Cutting planes from counting electrons and coupling spins: 5 electrons in 6 orbitals of AlB⁺ at 2.70 Å

AlB⁺, with its nuclei 2.70 Å apart along z. We keep 5 electrons in 6 delocalized ROHF/cc-pVDZ orbitals of the quartet, named by their main parts, and freeze the other 12. Filled in the mean field: 1 = s(Al). Half filled: 2 = sp(B) + σ(Al–B), 3 = sp(B) − σ(Al–B), 4 = p(B). Empty: 5 = p′(B), 6 = σ*(Al–B).

H = Σ h_pq E_pq + ½ Σ (pq|rs)(E_pq E_rs − δ_qr E_ps), where E_pq = a_p†a_q + b_p†b_q, and a and b annihilate up and down electrons. Our bounds are for this finite model, defined by these rounded integrals, with h_pq = h_qp, (pq|rs) = (qp|rs) = (rs|pq) and all others zero. Repulsion integrals under 2 were replaced by their mean field. All energies are in millihartree.
h11 = −1672, h22 = −1897, h33 = −1669, h44 = −1685, h55 = −1680, h66 = −1362, h12 = −168, h13 = 129, h16 = −66, h23 = 19, h26 = 129, h36 = −84
(11|11) = 352, (11|22) = 239, (11|33) = 236, (11|44) = 214, (11|55) = 209, (11|66) = 307, (22|22) = 422, (22|33) = 395, (22|44) = 426, (22|55) = 430, (22|66) = 279, (33|33) = 408, (33|44) = 388, (33|55) = 395, (33|66) = 271, (44|44) = 465, (44|55) = 427, (44|66) = 259, (55|55) = 486, (55|66) = 257, (66|66) = 304
(12|12) = 37, (13|13) = 31, (14|14) = 9, (15|15) = 6, (16|16) = 49, (23|23) = 84, (24|24) = 86, (25|25) = 81, (26|26) = 39, (34|34) = 23, (35|35) = 24, (36|36) = 55, (45|45) = 24, (46|46) = 10, (56|56) = 10
(11|12) = −23, (11|13) = −3, (11|16) = 24, (11|23) = −53, (11|36) = −38, (22|12) = 65, (22|13) = −43, (22|16) = 2, (22|23) = 19, (22|26) = −65, (22|36) = 77, (33|12) = 54, (33|13) = −38, (33|16) = 7, (33|23) = 43, (33|26) = −41, (33|36) = 76, (44|12) = 72, (44|13) = −45, (44|16) = 6, (44|23) = 34, (44|26) = −69, (44|36) = 82, (55|12) = 73, (55|13) = −44, (55|16) = 4, (55|23) = 41, (55|26) = −69, (55|36) = 87, (66|12) = 3, (66|13) = −15, (66|16) = 8, (66|23) = −39, (66|26) = −18, (66|36) = −8
(12|13) = −29, (12|16) = 9, (12|23) = 4, (12|26) = −30, (12|36) = 35, (13|16) = −22, (13|23) = 12, (13|26) = 25, (13|36) = −19, (14|24) = 23, (14|46) = −5, (15|25) = 20, (15|56) = −6, (16|26) = −6, (16|36) = −3, (23|26) = 17, (23|36) = 28, (24|34) = 14, (24|46) = −18, (25|35) = 17, (25|56) = −18, (26|36) = −30, (34|46) = 5, (35|56) = 5

How far can a lower bound on the energy E of the lowest quartet be raised by linear inequalities that can be derived by hand, with no new matrix conditions? The variational 2-RDM (two-electron reduced density matrix) lower bound, or bootstrap, is a semidefinite program. Its unknowns are the one- and two-body moments (expectation values), and it minimizes ⟨H⟩ under conditions that the true state meets. The moments that it finds, the minimizer, need not be those of any state. They can be taken real, and averaged over spin rotations and the changes of orbitals' signs that leave H unchanged. For an open shell, averaging over rotations makes the program smaller but the bound weaker. We start with the sum rules ⟨N⟩ = 5, ⟨E_pq N⟩ = 5⟨E_pq⟩ and ⟨S²⟩ = 15/4, and with ⟨O†O⟩ ≥ 0 for every O that removes two electrons (the P condition), adds two (Q) or moves one (G). At each step we try several further conditions, and keep the cheapest that gains at least half as much as the best.

For orbital 1, say, n1 = E11, q1 = n1 − 1, S1 is its spin, and s1 projects on single occupation. A configuration lists the number of electrons in each orbital. The upper bound comes from a truncated configuration-interaction (CI) trial state, here CI in the configurations 211100, 120101, 121100, 111101, 011102, 210101, 112100, 102101, 201101, 101120, 012101 and 100121, at −5948.274. Its main configurations, with their weights rounded down, are 211100 88.5%, 120101 3.5%, 121100 3.2%, 111101 2.1%, 011102 0.59%, 210101 0.51%. We build several such states with the help of full CI, which is affordable here, and pick one with a small error. Full CI also guides the search, by showing how much is left to gain. Numbers are computed in floating point unless they are called proved. Proved bounds are rounded outwards. Unproved energies and gains can be off by 1 in their last digit, as we round them so that they add up. Working uses the printed numbers, an expectation value given without working uses the unrounded moments, and a 0 may be a small number rounded.

Step 1. P, Q and G give −5970.992, which leaves a gap of 22.718. We show a few of the moments, rounded, in units of 10⁻³. We mostly pick ones that differ a lot from the trial state's, or that a test below depends on.
moment | meaning | trial state | minimizer
s2 | orbital 2 singly occupied | 924 | 411
s4 | p(B) singly occupied | 1000 | 587
S1·S5 | spin correlation of s(Al) and p′(B) | 0 | 68
S2·S4 | spin correlation of orbital 2 and p(B) | 230 | 136
S2·S5 | spin correlation of orbital 2 and p′(B) | 0 | 76
E63 | an electron from orbital 3 to σ*(Al–B) | −113 | −208
E42² | a pair from orbital 2 to p(B) | 0 | −203
Against the trial state, the minimizer changes the terms of H that move no electrons by +61.22. Among the others, it saves most on moving an electron from orbital 3 to σ*(Al–B) (−22.85), then a pair from orbital 2 to p(B) (−17.49), then a pair from orbital 2 to p′(B) (−16.05).

To find the numbered tests, we scan thousands of simple inequalities at the minimizer, and pick a few that it breaks, favouring short ones with a large estimated gain.

(1) The spin of p(B) can couple to orbital 2 only while that holds one electron, and S2·S4 is −¾ in a singlet and ¼ in a triplet. So S2·S4 ≤ ¼ s2.
⟨¼ s2 − S2·S4⟩ = ¼(411) − 136 ≈ −33, which is impossible. The trial state gives 1.2.

(2) While p′(B) holds one electron, the other orbitals have spin 1 or 2, to make 3/2 in all. Then S5·S = ½(S² + S5² − (S − S5)²) is 5/4 or −¾. So S5·S ≤ (5/4) s5.
⟨S5·S⟩ = ⟨¾ s5 + S1·S5 + S2·S5 + S3·S5 + S4·S5 + S5·S6⟩ = ¾(298) + 68 + 76 + 67 + 58 + 35 = 527.5
⟨(5/4) s5 − S5·S⟩ = (5/4)(298) − 527.5 = −155, which is impossible. The trial state gives 0.

(3) Let T = S4 + S5, the spin of p(B) and p′(B), and R = S − T. They must couple to spin 3/2, so T·S = ½(S² + T² − R²) is 0 if T² = 0, and otherwise has these ranges: T² = ¾, −¾ to 5/4; T² = 2, −3/2 to 5/2. So 1 + 2 T² − 2 T·S ≥ 0.
⟨T·R⟩ = ⟨S1·S4 + S2·S4 + S3·S4 + S4·S6 + S1·S5 + S2·S5 + S3·S5 + S5·S6⟩ = 74 + 136 + 139 + 35 + 68 + 76 + 67 + 35 = 630
With T·S = T² + T·R, ⟨1 + 2 T² − 2 T·S⟩ = ⟨1 − 2 T·R⟩ = 1000 − 2(630) = −260, which is impossible. The trial state gives 5.6.

A condition's cost is its number of Lagrange multipliers: one for an equation or inequality, and r(r + 1)/2 for each spin block with r rows, which makes 2034 for P, Q and G. Its gain is the rise in the bound when we add it and solve again.
condition | cost | gain
(1) alone | 1 | 0.623
(2) alone | 1 | 8.632
(3) alone | 1 | 9.598
(1), (2) and (3) | 3 | 10.939
(2) for every choice of orbitals | 6 | 13.496
(3) for every choice of orbitals | 15 | 9.763
(1) for every choice of orbitals | 30 | 0.853
We keep (3) alone, and the gap falls to 13.120.

Step 2.
moment | meaning | trial state | minimizer
q4 | excess electrons in p(B) | 0 | −170
s2 | orbital 2 singly occupied | 924 | 710
s4 | p(B) singly occupied | 1000 | 806
S2·S5 | spin correlation of orbital 2 and p′(B) | 0 | 27
E63 | an electron from orbital 3 to σ*(Al–B) | −113 | −185

(4) The spin of orbital 2 can couple to p′(B) only while that holds one electron. So S2·S5 ≤ ¼ s5.
⟨¼ s5 − S2·S5⟩ = ¼(85) − 27 = −5.75, which is impossible. The trial state gives 0.

(5) While orbital 2 holds one electron, the other orbitals have spin 1 or 2, to make 3/2 in all. Then S2·S = ½(S² + S2² − (S − S2)²) is 5/4 or −¾. So S2·S ≤ (5/4) s2.
⟨S2·S⟩ = ⟨¾ s2 + S1·S2 + S2·S3 + S2·S4 + S2·S5 + S2·S6⟩ = ¾(710) + 12 + 178 + 184 + 27 + 6 = 939.5
⟨(5/4) s2 − S2·S⟩ = (5/4)(710) − 939.5 = −52, which is impossible. The trial state gives 17.3. Mixing in 52/69.3 ≈ 75% of the trial state would repair it, so alone it can close at most that much of the gap.

condition | cost | gain
(4) alone | 1 | 0.254
(5) alone | 1 | 0.631
(2) alone | 1 | 1.341
(5) for every choice of orbitals | 6 | 4.344
(2) for every choice of orbitals | 6 | 4.344
(4) for every choice of orbitals | 30 | 0.287
We keep (5) for every choice of orbitals, and the gap falls to 8.776.

Step 3. The unit is now 10⁻⁴.
moment | meaning | trial state | minimizer
q4 | excess electrons in p(B) | 0 | −1044
s4 | p(B) singly occupied | 10000 | 8895
S2·S5 | spin correlation of orbital 2 and p′(B) | 0 | 204
E63 | an electron from orbital 3 to σ*(Al–B) | −1127 | −1590
E52² | a pair from orbital 2 to p′(B) | −242 | −810

(6) Let T = S4 + S5, the spin of p(B) and p′(B), and R = S − T. They must couple to spin 3/2, so T·S = ½(S² + T² − R²) is 0 if T² = 0, and otherwise has these ranges: T² = ¾, −¾ to 5/4; T² = 2, −3/2 to 5/2. So 5 T² − 3 T·S ≥ 0.
⟨T²⟩ = ⟨¾ s4 + ¾ s5 + 2 S4·S5⟩ = ¾(8895) + ¾(759) + 2(−86) = 7068.5
⟨T·R⟩ = ⟨S1·S4 + S2·S4 + S3·S4 + S4·S6 + S1·S5 + S2·S5 + S3·S5 + S5·S6⟩ = 272 + 2013 + 2166 + 83 + 30 + 204 + 157 + 75 = 5000
With T·S = T² + T·R, ⟨5 T² − 3 T·S⟩ = ⟨2 T² − 3 T·R⟩ = 2(7068.5) − 3(5000) = −863, which is impossible. The trial state gives 84.

A triangle inequality says that the probabilities of an occupation pattern on three spin orbitals and of its opposite have a nonnegative sum.
condition | cost | gain
(6) alone | 1 | 0.288
(2) alone | 1 | 0.000
(2) for every choice of orbitals | 6 | 0.000
(6) for every choice of orbitals | 15 | 0.288
all triangle inequalities | 440 | 0.000
The last addition has cut the gain of (2) from 1.341 to 0.000. We keep (6) alone, and the gap falls to 8.488.

In one more step we solve with 4 conditions, but the one that we would keep narrows the gap by under 1%. We stop without it.

Erdahl's T1 condition is ⟨O†O + OO†⟩ ≥ 0 for any sum O of products of three annihilators. The three-body terms cancel. T2 is like T1, but for products of a creator followed by two annihilators. T2′ extends T2 by letting each of its two squares add its own single annihilators, on any of the same orbitals, to O.
These three additions cost 8, and close 63% of the gap. Leaving out each addition in turn would lose 0.000, 4.460 and 0.288. So (3) could now be dropped. For comparison, P, Q and G would leave 12.710 with all of T1 at a cost of 2695, or 8.394 with all of T2′ at a cost of 30201. On top of all of T2′, our inequalities would still gain 5.283, so it doesn't imply them all.

For the member of the multiplet with Sz = S, which S₊ annihilates, instead of the average over rotations, P, Q and G alone would cost 5772 and leave an energy gap of 0.390.

For the conditions that we kept, the Lagrange multipliers write H as a constant plus terms with nonnegative expectation values (a sum-of-squares certificate, too long to print). Rounding them and the trial state, checking in exact arithmetic and rounding the result outwards proves −5956.762 ≤ E ≤ −5948.273.
Evaluating the certificate in the trial state shows where the remaining gap is, rounded so as to add up: 2.429 in P, 0.843 in Q, 4.798 in G, 0.381 in (5) for every choice of orbitals and 0.037 in (6). The other condition has under 0.001. Full CI gives −5948.664, so 0.390 of the gap is the trial state's own error.